Order of two Bloch levels at k = (1/2, −1/2) in an oblique lattice with plane group p2

A particle in the infinite continuum has H = −∇² + V, with

V = −0.2 C₁ + 0.1 C₂
C₁ = cos x
C₂ = cos(x + y)

The coordinates are the phases bᵢ·r of the cell's reciprocal basis, so ∇² = ∂x² + 0.5∂x∂y + 1.5∂y², with energies in units of ħ²b₁²/2m. Reciprocal vectors G = (h, j) have integer entries, and |G|² = h² + 0.5hj + 1.5j².

At Bloch vector k = (1/2, −1/2), sector A is odd under (x, y) → (−x, −y). Sector B is even under (−x, −y). Bound their lowest levels, E_A and E_B, and Δ = E_B − E_A.

Bounds are rounded outwards (lower ones down, upper ones up). Percentages, and bounds on Δ for this V, come from the printed numbers.

Term by term, V ≥ v = −(0.2×1 + 0.1×1) = −0.3.

Sector A has symmetrized waves of kinetic energy 0.5, 0.75, 2.25, …, of which six are needed.

function | kinetic energy t | mean square
f₁ = sin(x/2 − y/2) | 0.5 | 1/2
f₂ = sin(x/2 + y/2) | 0.75 | 1/2
f₃ = sin(3x/2 − y/2) | 2.25 | 1/2
f₄ = sin(3x/2 + y/2) | 3 | 1/2
f₅ = sin(x/2 + 3y/2) | 4 | 1/2
f₆ = sin(3x/2 + 3y/2) | 6.75 | 1/2

C₁f₁ = −(1/2) f₂ + (1/2) f₃
C₂f₁ = (1/2) f₄ − (1/2) f₅
Vf₁ = 0.1 f₂ − 0.1 f₃ + 0.05 f₄ − 0.05 f₅
C₁f₂ = −(1/2) f₁ + (1/2) f₄
C₂f₂ = −(1/2) f₂ + (1/2) f₆
Vf₂ = 0.1 f₁ − 0.05 f₂ − 0.1 f₄ + 0.05 f₆

So f₁ has energy θ = 0.5, and squared couplings (after normalization) w₂ = 0.1² = 0.01, w₃ = 0.1² = 0.01, w₄ = 0.05² = 0.0025 and w₅ = 0.05² = 0.0025. Orthogonal to f₁ and f₂, H ≥ t + v ≥ 2.25 − 0.3 = 1.95. So E = 0.448 is a lower bound if the Schur complement of H − E on f₁ and f₂ is nonnegative. Each other function lowers that by at most the product of its couplings over t + v − E, which leaves 1/2 × [[a, b], [b, c]], with
a = 0.052 − 0.01/1.502 − 0.0025/2.252 − 0.0025/3.252 ≥ 0.0434
c = 0.252 − 0.01/2.252 − 0.0025/6.002 ≥ 0.2471
|b| = |0.1 + 0.005/2.252| ≤ 0.1023
As a > 0 and ac ≥ b², E_A ≥ 0.448. From above, f₁ + u f₂ has energy (0.5 + 0.2 u + 0.7 u²)/(1 + u²), and u = −0.41 gives E_A ≤ 0.459.

Sector B starts at t = 0.5, 0.75, 2.25, …, of which six are needed.

function | t | mean square
g₁ = cos(x/2 − y/2) | 0.5 | 1/2
g₂ = cos(x/2 + y/2) | 0.75 | 1/2
g₃ = cos(3x/2 − y/2) | 2.25 | 1/2
g₄ = cos(3x/2 + y/2) | 3 | 1/2
g₅ = cos(x/2 + 3y/2) | 4 | 1/2
g₆ = cos(3x/2 + 3y/2) | 6.75 | 1/2

C₁g₁ = (1/2) g₂ + (1/2) g₃
C₂g₁ = (1/2) g₄ + (1/2) g₅
Vg₁ = −0.1 g₂ − 0.1 g₃ + 0.05 g₄ + 0.05 g₅
C₁g₂ = (1/2) g₁ + (1/2) g₄
C₂g₂ = (1/2) g₂ + (1/2) g₆
Vg₂ = −0.1 g₁ + 0.05 g₂ − 0.1 g₄ + 0.05 g₆

Here θ = 0.5, and w₂ = 0.1² = 0.01, w₃ = 0.1² = 0.01, w₄ = 0.05² = 0.0025 and w₅ = 0.05² = 0.0025. Keeping g₁ and g₂, with E = 0.462 below 2.25 − 0.3:
a = 0.038 − 0.01/1.488 − 0.0025/2.238 − 0.0025/3.238 ≥ 0.0293
c = 0.338 − 0.01/2.238 − 0.0025/5.988 ≥ 0.3331
|b| = |−0.1 + 0.005/2.238| ≤ 0.0978
As a > 0 and ac ≥ b², E_B ≥ 0.462. From above, g₁ + u g₂ has energy (0.5 − 0.2 u + 0.8 u²)/(1 + u²), and u = 0.3 gives E_B ≤ 0.470.

So far 0.003 ≤ Δ ≤ 0.022, which already puts A lower. Now let P project on a sector's n functions of least kinetic energy, listed above or not. Ritz's upper bound ignores the rest. Schur's lower bound keeps the couplings to them, but lowers V to −0.3 among them. Aronszajn's lowers W = V + 0.3 ≥ 0 to WP(PWP)⁻¹PW, and also bounds the second level, which Temple's inequality needs.

sector | n | Ritz (upper) | Schur | Aronszajn | Temple | (upper − best lower)/splitting | time
A | 1 | 0.50 | 0.36 | 0.38 | 0.20 | 897% | 3 ms
A | 3 | 0.4539 | 0.4499 | 0.4500 | 0.4200 | 29% | 3 ms
A | 7 | 0.450431 | 0.450350 | 0.450351 | 0.448754 | 0.60% | 3 ms
A | 16 | 0.45035424 | 0.45035419 | 0.45035419 | 0.45035256 | 0.00037% | 3 ms
B | 1 | 0.50 | 0.36 | 0.38 | 0.20 | 897% | 3 ms
B | 3 | 0.46459 | 0.46366 | 0.46367 | 0.45646 | 6.9% | 3 ms
B | 7 | 0.463782 | 0.463734 | 0.463734 | 0.463000 | 0.36% | 3 ms
B | 16 | 0.46373674 | 0.46373669 | 0.46373669 | 0.46373536 | 0.00037% | 4 ms

Hence 0.01338245 ≤ Δ ≤ 0.01338255, and A is lower. Among all the levels at this k (uncertified), E_A is band 1 and E_B is band 2.

First-order perturbation theory gives Δ = 0, missing the splitting. Second order gives 0.5 − 0.01/0.25 − 0.01/1.75 − 0.0025/2.5 − 0.0025/3.5 ≈ 0.4526 for A, which is provably too high, by about 17% of |Δ|. For B it gives 0.5 − 0.01/0.25 − 0.01/1.75 − 0.0025/2.5 − 0.0025/3.5 ≈ 0.4526, which is provably too low, by about 83% of |Δ|.

With λV in place of V, second order predicts Δ ≈ 0 at every λ.

λ | certified Δ
−1 | [−0.0134, −0.0133]
0.25 | [0.000291, 0.000292]
0.5 | [0.00216, 0.00217]
1 | [0.0133, 0.0134]
2 | [0.0581, 0.0582]
4 | [0.178, 0.179]